Enclosing the natural occupation numbers of trimethylphosphine

Trimethylphosphine, C₃H₉P, has the SMILES CP(C)C, whose order numbers its heavy atoms. The conformer taken has these (x, y, z) in Å and their images under x → −x: C1 (1.40, 0.05, 0.81), P2 (0, 0.94, 0), C4 (0, 0.05, −1.61), H on C1 (1.46, 0.34, 1.86), H on C1 (1.29, −1.04, 0.74), H on C1 (2.34, 0.34, 0.33), H on C4 (0, −1.04, −1.49), H on C4 (0.88, 0.34, −2.19). Ĥ is the Coulomb Hamiltonian of 8 electrons (34 more are frozen) in 7 orbitals: 6a″² 13a′² 7a″² 14a′² of Hartree–Fock (RHF) in cc-pVDZ, and the span of their 3 most occupied MP2 natural virtuals. Its rounded integrals define a finite-basis problem, not the continuum one. Energies are in mEh, with totals counted from E(RHF) = −459.590 Eh. The Fock levels are 6a″ −532 (49% on H), 13a′ −449 (37% on C4), 7a″ −447, 14a′ −328 (76% on P2), 8a″ 349 (61% on P2), 15a′ 350 (61% on P2) and 16a′ 554. Percentages are uncertified weights of orbitals on atoms (all H together) and, below, of vectors in excitations i → a of the RHF determinant (only the largest are listed).

ψ is the lowest of 254 ¹A′ states (in Cs), and n₁ ≥ … ≥ n₇ are the eigenvalues of its spin-summed one-electron density matrix. Given sharp floors L under its energy and β under the next level, bound them from the energies E and occupations of trial states φ: the normalized Møller–Plesset wavefunctions through a given order. Bounds are rounded outwards. Widths are taken from the printed bounds; other table entries, intermediate steps and diagnostics use unrounded values.

As an exception, sums of occupations come from their rounded bounds. The margin (±) from Weyl's inequality is rounded up.

The second ¹A′ level (96% 14a′ → 15a′), rounded down, is β = 406. A verified Cholesky factorization of Ĥ − β plus a rank-one term proves that only ψ lies below it (this step needs the whole matrix, and is not timed below). A converged Temple bound gives L ≈ −22.575. By Eckart, the angle between φ and ψ has sin²θ ≤ (E − L)/(β − L). Half of any orbital's occupation is a probability, sin²α, and no measurement separates two states by more than their angle, so α moves by at most θ. By min–max this holds for each n_k.

Order 2 lies 0.25667 above L, so θ ≤ arcsin √(0.25667/428.575) ≈ 0.02448. Its n₅ = 0.0135 has α = 0.0824, so ψ's lies between 2 sin²(0.0824 − θ) and 2 sin²(0.0824 + θ), in [0.006, 0.023]. Its n₄ = 1.9803 has α = 1.4713, so ψ's lies between 2 sin²(1.4713 − θ) and 2 sin²(1.4713 + θ), in [1.969, 1.989]. Weyl's inequality with the trace distance gives only n₅ = 0.0135 ± 0.0490, which does not even prove it positive. The last column divides by the uncertified true n₅ = 0.0169.
φ | dimension | ms to find φ | E − L | θ ≤ | true θ (uncertified) | n₄ of φ | of ψ | n₅ of φ | of ψ | width/n₅
RHF | 1 | <0.1 | 22.6 | 0.232 | 0.14 | 2 | [1.894, 2] | 0 | [0, 0.106] | 6.3
order 1 | 49 | 0.3 | 2.14 | 0.0707 | 0.048 | 1.9886 | [1.957, 2] | 0.0080 | [0, 0.036] | 2.1
order 2 | 218 | 0.4 | 0.257 | 0.0245 | 0.017 | 1.9803 | [1.969, 1.989] | 0.0135 | [0.006, 0.023] | 1.0
order 3 | 254 | 0.4 | 0.0317 | 0.00860 | 0.0059 | 1.9770 | [1.9731, 1.9806] | 0.0157 | [0.0128, 0.0190] | 0.37
order 4 | 254 | 0.4 | 0.00381 | 0.00299 | 0.0020 | 1.9759 | [1.9745, 1.9772] | 0.0165 | [0.0154, 0.0177] | 0.14
order 6 | 254 | 0.5 | 5.02×10⁻⁵ | 0.000343 | 0.00021 | 1.9754 | [1.97521, 1.97552] | 0.0169 | [0.01672, 0.01698] | 0.015

With order 6's θ ≤ 0.000343:
occupation | φ's natural orbital | in φ | α | in ψ
n₁ | 100% 6a″ | 1.99996 | 1.56656 | [1.999958, 1.999970]
n₂ | 100% 13a′ | 1.99180 | 1.50673 | [1.99171, 1.99189]
n₃ | 100% 7a″ | 1.99167 | 1.50620 | [1.99157, 1.99176]
n₄ | 100% 14a′ | 1.97536 | 1.45958 | [1.97521, 1.97552]
n₅ | 100% 8a″ | 0.01685 | 0.09192 | [0.01672, 0.01698]
n₆ | 100% 15a′ | 0.01678 | 0.09171 | [0.01665, 0.01691]
n₇ | 100% 16a′ | 0.00758 | 0.06158 | [0.00749, 0.00766]

The weak occupations, from n₅ on, add up to [0.04086, 0.04155], while 8 less the others gives [0.04086, 0.04156]. Between 0.02 and 1.98, a common rule for choosing active orbitals, lies n₄, and provably no others. Lowering L by 0.1 would widen n₅ to [0.011, 0.023], by 1 to [0.003, 0.040] and by 10 to [0, 0.117].

Varying P2–C4 (moving its two sides rigidly), with new orbitals, order 6 gives:
P2–C4 | E − L | β − L | θ ≤ | n₄ of φ | of ψ | n₅ of φ | of ψ
1.60 Å | 4.14×10⁻⁵ | 449 | 0.000304 | 1.9753 (14a′) | [1.97513, 1.97541] | 0.0165 (8a″) | [0.01636, 0.01659]
1.84 Å | 5.02×10⁻⁵ | 429 | 0.000343 | 1.9754 (14a′) | [1.97521, 1.97552] | 0.0169 (8a″) | [0.01672, 0.01698]
2.20 Å | 0.00165 | 342 | 0.00220 | 1.9600 (14a′) | [1.9587, 1.9613] | 0.0406 (15a′) | [0.0394, 0.0419]
2.50 Å | 0.00471 | 267 | 0.00421 | 1.9138 (14a′) | [1.9103, 1.9173] | 0.0872 (15a′) | [0.0838, 0.0908]

So n₅ rises at each step from 1.60 Å to 2.50 Å.